At which order in the interaction does each density-matrix bound fail? Sulfur difluoride (SF₂), (14e, 9o)

The model geometry is C2v, with these bond lengths in Å: each S–F 1.61. Angle: F1–S–F2 99°. H is the Coulomb Hamiltonian of 14 electrons in the 9 active orbitals of a ¹A₁ CASSCF/def2-SVP solution, with 10 inner orbitals (6 a₁, 1 b₁, 3 b₂) kept full. The orbitals listed are the canonical Hartree–Fock orbitals of this H. This finite model is defined by its integrals in double precision, and its lower bounds say nothing about the continuum.

Orbitals (C2v labels; main atomic weights):
1 (a₁): σ(S–F); F 2p 73%, S 3p 22%
2 (b₂): σ(S–F); F 2p 75%, S 3p 22%
3 (b₁): π(S–F); F 2p 85%, S 3p 15%
4 (a₂): nonbonding π; F 2p 100%
5 (b₂): nonbonding; F 2p 100%
6 (a₁): in-plane π*(S–F); F 2p 81%, S 3p 9%
7 (b₁): π*(S–F); S 3p 85%, F 2p 15%
8 (a₁): σ*(S–F); S 3p 50%, F 2p 25%
9 (b₂): σ*(S–F); S 3p 63%, F 2p 19%, non-valence 13%

The determinant Φ with occupations |222222200⟩ lies at −596.0329 hartree. E is H's lowest singlet eigenvalue, in millihartree (mEh) from there, and −E will be called the correlation energy. Now let F be Φ's Fock operator and H(λ) = F + λ(H − F), with integrals again in double precision. E(λ) is its lowest singlet eigenvalue minus ⟨Φ|H(λ)|Φ⟩. How do the lower bounds on E(λ)/λ² depend on λ?

Energy bounds are rounded outwards (lower ones down, upper ones up). The gaps and percentages that follow come from the printed numbers, and are rounded up where marked ≤.

⟨H⟩ is linear in the one- and two-electron density matrices (the moments), so its minimum under conditions that every state obeys is a lower bound, here certified in interval arithmetic. The minimizing moments are called the optimum. With annihilators a, occupations n = a†a and their total N, ⟨B†B⟩ ≥ 0 for any linear combination B of monomials aa (D), a†a† (Q) or a†a (G). For aaa (T1) or a†aa (T2), the three-electron terms cancel in ⟨B†B + BB†⟩ ≥ 0. The moments are spin-invariant, and obey the sum rules ⟨X(N − 14)⟩ = ⟨XS_z⟩ = 0 for X = 1 or a†a.

The orbital energies are −866, −842, −742, −698, −670, −663, −403, 384, 461 mEh. As λ → 0, E/λ² tends to the MP2 energy. In it, moving electrons i,j → a,b gives −c(x² + y² − xy)/Δ, with the repulsion integrals x = (i,a|j,b) and y = (i,b|j,a), the rise Δ in orbital energies, and c = 1, 2 or 4 orderings of the indices. The largest terms are:
1,2 → 8,9: (1,8|2,9) = 95 and (1,9|2,8) = 51, so −4×(95² + 51² − 95×51)/2553 = −10.6
2,6 → 8,9: (2,8|6,9) = 69 and (2,9|6,8) = 38, so −4×(69² + 38² − 69×38)/2350 = −6.1
1,1 → 8,8: (1,8|1,8) = 119, so −119²/2500 = −5.7
2,2 → 9,9: (2,9|2,9) = 114, so −114²/2606 = −5.0
5,6 → 8,9: (5,8|6,9) = 38 and (5,9|6,8) = −5, so −4×(38² + 5² + 38×5)/2178 = −3.0
2,2 → 8,8: (2,8|2,8) = 84, so −84²/2452 = −2.9
6,6 → 9,9: (6,9|6,9) = 75, so −75²/2248 = −2.5
From unrounded integrals, all terms add up to −44.71 (uncertified).

Bounds on E/λ², from above by the numerically exact full-CI state Ψ, with each gap as a share of that correlation energy. Pauli caps each spin orbital at one electron, and – was not solved. At λ = 2, the lowest state is no longer one that resembles Φ.
λ | weight of Φ | upper | D+Pauli | DQ | DG | DQG | DQG+T1 | DQG+T1+T2
1/32 | 0.99998 | −45.049 | −493478 (1095325%) | −96.0 (113%) | – | −45.506 (1.0%) | – | –
1/16 | 0.99993 | −45.395 | −249008 (548436%) | −96.1 (112%) | −51.60 (14%) | −45.849 (1.0%) | −45.708 (0.69%) | –
1/8 | 0.9997 | −46.1144 | −126698 (274647%) | −96.2 (109%) | −52.64 (14%) | −46.566 (0.98%) | −46.431 (0.69%) | −46.1146 (≤ 0.00044%)
1/4 | 0.9987 | −47.6634 | −65389 (137089%) | −96.9 (103%) | −54.99 (15%) | −48.125 (0.97%) | −47.999 (0.70%) | −47.6639 (0.0010%)
1/2 | 0.9938 | −51.2599 | −34324 (66861%) | −100.6 (96%) | −60.81 (19%) | −51.808 (1.1%) | −51.681 (0.82%) | −51.2636 (0.0072%)
1 | 0.964 | −61.0408 | −18872 (30817%) | −126.1 (107%) | −81.3 (33%) | −62.251 (2.0%) | −62.019 (1.6%) | −61.0771 (0.059%)
2 | 0.000 | −107.22 | −10059 (9282%) | −436 (307%) | −223.6 (109%) | −120.02 (12%) | −119.22 (11%) | −110.88 (3.4%)
−1/2 | 0.9961 | −40.3782 | −59765 (147913%) | −100.9 (150%) | −51.53 (28%) | −41.383 (2.5%) | −41.043 (1.6%) | −40.3827 (0.011%)
−1 | 0.985 | −37.9791 | −31370 (82498%) | −114.1 (200%) | −152.3 (301%) | −40.70 (7.2%) | −39.937 (5.2%) | −38.0315 (0.14%)
seconds at λ = 1 | – | – | 0.1 | 0.2 | 0.2 | 0.3 | 0.8 | 5.9

If a gap in E goes as λᵖ, then doubling λ multiplies the gap in E/λ² by 2ᵖ⁻².
conditions | λ | p
D+Pauli | 1/32 to 1/16 | 2 + log₂(248962.605/493432.951) = 1.0
DQ | 1/32 to 1/16 | 2 + log₂(50.705/50.951) = 2.0
DG | 1/16 to 1/8 | 2 + log₂(6.5256/6.205) = 2.1
DQG | 1/32 to 1/16 | 2 + log₂(0.454/0.457) = 2.0
DQG+T1 | 1/16 to 1/8 | 2 + log₂(0.3166/0.313) = 2.0
DQG+T1+T2 | 1/2 to 1 | 2 + log₂(0.0363/0.0037) = 5.3
To judge by these couplings: D+Pauli fails already at first order; DQ, DG, DQG and DQG+T1 get the second-order (MP2) term wrong; DQG+T1+T2 has an error that falls much faster than λ².

An eigenvalue is the least value of a condition's mean square over B with coefficients of norm 1. These are uncertified, like the moments below (– if above −10⁻⁵).
λ | 1/8 | 1/4 | 1/2 | 1 | 2 | −1/2 | −1
G at the DQ optimum | −0.0011 | −0.0042 | −0.019 | −0.17 | −1.0 | −0.021 | −0.10
T1 at the DQG optimum | – | −0.00003 | −0.00012 | −0.00078 | −0.064 | −0.00015 | −0.0011
T2 at the DQG optimum | −0.00001 | −0.00004 | −0.00020 | −0.0013 | −0.14 | −0.00023 | −0.0020

At λ = 1/4, the DQ optimum violates G, for example on orbitals 8, 9 [σ*(S–F)]. Take B₁ = a†₉↑a₈↓ and B₂ = a†₈↑a₉↓.
rounded mean of | Ψ | DQ
B₁†B₁ = n₈↓(1−n₉↑) = n₈↓ − n₈↓n₉↑ | 0.0005 | 0.0006
B₂†B₂ = (1−n₈↑)n₉↓ = n₉↓ − n₈↑n₉↓ | 0.0003 | 0.0001
B₁†B₂ = a†₈↓a₉↑a†₈↑a₉↓ = −a†₈↑a†₈↓a₉↓a₉↑ | −0.0002 | −0.0007
In the last column the cross term's size exceeds the Cauchy–Schwarz limit √(0.0006×0.0001) = 0.0002. For B = B₁ + B₂, ⟨B†B⟩ = 0.0006 + 0.0001 − 2×0.0007 = −0.0007, against 0.0004 in Ψ.

At λ = 2, the DQ optimum violates G, for example on orbitals 4 [nonbonding π] and 9 [σ*(S–F)]. For B = a†₉↑a₄↓, B†B = n₄↓(1−n₉↑) = n₄↓ − n₄↓n₉↑ has the mean 0.737 in Ψ, but −0.371 in that optimum.

At λ = 2, the DQG optimum violates T1, for example on orbitals 2 [σ(S–F)] and 8, 9 [σ*(S–F)]. Take B₁ = a₈↓a₈↑a₂↑ and B₂ = a₉↓a₉↑a₂↑ (braces are anticommutators).
rounded mean of | Ψ | DQG
{B₁†, B₁} = n₂↑n₈↑n₈↓ + (1−n₂↑)(1−n₈↑)(1−n₈↓) = 1 − n₂↑ − n₈↑ − n₈↓ + n₂↑n₈↑ + n₂↑n₈↓ + n₈↑n₈↓ | 0.130 | 0.139
{B₂†, B₂} = n₂↑n₉↑n₉↓ + (1−n₂↑)(1−n₉↑)(1−n₉↓) | 0.058 | 0.102
{B₁†, B₂} = [n₂↑ + (1−n₂↑)]a†₈↑a†₈↓a₉↓a₉↑ = a†₈↑a†₈↓a₉↓a₉↑ | 0.000 | −0.138
In the last column the cross term's size exceeds the Cauchy–Schwarz limit √(0.139×0.102) = 0.119. For B = B₁ + B₂, ⟨B†B + BB†⟩ = 0.139 + 0.102 − 2×0.138 = −0.035, against 0.188 in Ψ.

At λ = 2, the DQG optimum violates T2, for example on orbitals 7 [π*(S–F)] and 8, 9 [σ*(S–F)]. Take B₁ = a†₉↓a₈↑a₇↑ and B₂ = a†₈↓a₉↑a₇↑.
rounded mean of | Ψ | DQG
{B₁†, B₁} = n₇↑n₈↑(1−n₉↓) + (1−n₇↑)(1−n₈↑)n₉↓ = n₉↓ + n₇↑n₈↑ − n₇↑n₉↓ − n₈↑n₉↓ | 0.151 | 0.215
{B₂†, B₂} = n₇↑(1−n₈↓)n₉↑ + (1−n₇↑)n₈↓(1−n₉↑) | 0.055 | 0.056
{B₁†, B₂} = −[n₇↑ + (1−n₇↑)]a†₈↑a†₈↓a₉↓a₉↑ = −a†₈↑a†₈↓a₉↓a₉↑ | 0.000 | 0.138
In the last column the cross term's size exceeds the Cauchy–Schwarz limit √(0.215×0.056) = 0.110. For B = B₁ − 2B₂, ⟨B†B + BB†⟩ = 0.215 + 4×0.056 − 4×0.138 = −0.113, against 0.371 in Ψ.

At λ = −1, the DG optimum violates Q, for example on orbitals 3 [π(S–F)] and 4 [nonbonding π]. For B = a†₃↑a†₄↑, B†B = (1−n₃↑)(1−n₄↑) = 1 − n₃↑ − n₄↑ + n₃↑n₄↑ has the rounded mean 0.000 in Ψ, but −0.083 in that optimum.

The DQ gap is 3.2 times the DG gap with repulsion (λ = 1), and 0.67 times it with attraction (λ = −1).